Ranking 4 shapes of H₆⁵⁺

Shape I: Sites 1–6 are fixed at (0,0,0), (0,1,0), (1,0,0), (1,0,1), (1,1,1) and (2,1,1), in units of 1.8.
Shape II: Sites 1–6 are fixed at (0,0,1), (0,1,0), (0,1,1), (1,1,1), (1,2,1) and (2,2,1), in units of 1.8.
Shape III: Sites 1–6 are fixed at (0,1,0), (1,0,0), (1,1,0), (1,1,1), (1,1,2) and (1,1,3), in units of 1.8.
Shape IV: Sites 1–6 are fixed at (0,0,1), (0,1,1), (1,0,0), (1,0,1), (1,1,1) and (2,1,1), in units of 1.8.
Each site holds a proton. An electron in ℝ³ has H = −½Δ − Σ Zᵢ/rᵢ in atomic units, Zᵢ being the 6 charges and rᵢ its distances to them. How do I, II, III and IV rank by the ground energy E, and by E + U with the nuclear repulsion U?

Bounds are rounded outwards (lower ones down, upper ones up). Differences and the percentage come from the printed bounds.

First, each one's point group, its repulsion, and the upper bound from an atomic orbital exp(−Zᵢrᵢ) on the best site:
I (C₁): U = 5/1.8 + 5/√6.48 + 3/√9.72 + 1/√16.2 + 1/√19.44 is in [6.1794, 6.1795]. Site 3 feels the potential 2/1.8 + 2/2.55 + 1/3.12 ≈ 2.22, and gives E ≤ −2.61.
II (C₁): U = 5/1.8 + 5/√6.48 + 1/√9.72 + 2/√16.2 + 1/√19.44 + 1/√25.92 is in [5.9828, 5.9829]. Site 4 feels the potential 2/1.8 + 3/2.55 ≈ 2.29, and gives E ≤ −2.67.
III (Cs): U = 5/1.8 + 3/√6.48 + 2/3.6 + 2/√16.2 + 1/5.4 + 2/√32.4 is in [5.5452, 5.5453]. Site 4 feels the potential 2/1.8 + 2/2.55 + 1/3.6 ≈ 2.17, and gives E ≤ −2.57.
IV (C₁): U = 6/1.8 + 5/√6.48 + 2/√9.72 + 1/3.6 + 1/√16.2 is in [6.4652, 6.4653]. Site 4 feels the potential 3/1.8 + 2/2.55 ≈ 2.45, and gives E ≤ −2.80.

By Lieb's monotonicity theorem, E can't fall if none of the 15 distances shrinks.
E(II) ≤ E(III): going from one to the other stretches R₁₆ from 5.09 to 5.69, R₂₅ from 3.12 to 4.02, R₂₆ from 4.41 to 5.69, R₃₅ from 2.55 to 3.6, R₃₆ from 4.02 to 5.4 and R₄₆ from 2.55 to 3.6.

Write E = −k²/2. Relative to −½Δ + k²/2, each k/rᵢ has the eigenvalue 1/n on the nth shell of Sturmians (hydrogen orbitals with exponent k) about its site. Raising these to 1/(N+1) past shell N can only strengthen the attraction, and dropping them only weaken it, so finite matrices enclose E (Birman–Schwinger). The table has these enclosures, and how many of the 6 pairs they order.
N | I | II | III | IV | by E | by E+U | time
2 | [−3.80, −1.92] | [−3.81, −1.88] | [−3.79, −1.77] | [−3.85, −2.04] | 0 | 0 | 70 ms
4 | [−3.09, −2.83] | [−3.07, −2.73] | [−2.96, −2.47] | [−3.23, −3.01] | 1 | 2 | 0.1 s
6 | [−3.041, −2.999] | [−3.003, −2.939] | [−2.85, −2.69] | [−3.192, −3.157] | 5 | 6 | 0.4 s
8 | [−3.033, −3.016] | [−2.993, −2.971] | [−2.819, −2.777] | [−3.185, −3.169] | 6 | 6 | 2.9 s

With the best bounds above, the differences in E are I − IV in [0.136, 0.169], II − I in [0.023, 0.062] and III − II in [0.152, 0.216]. So IV < I < II < III. The widest enclosure is 12% of the least difference between IV and III, 0.35. The single orbitals wrongly put II below I. The differences in E + U are II − III in [0.221, 0.286], I − II in [0.134, 0.174] and IV − I in [0.116, 0.150]. So III < II < I < IV.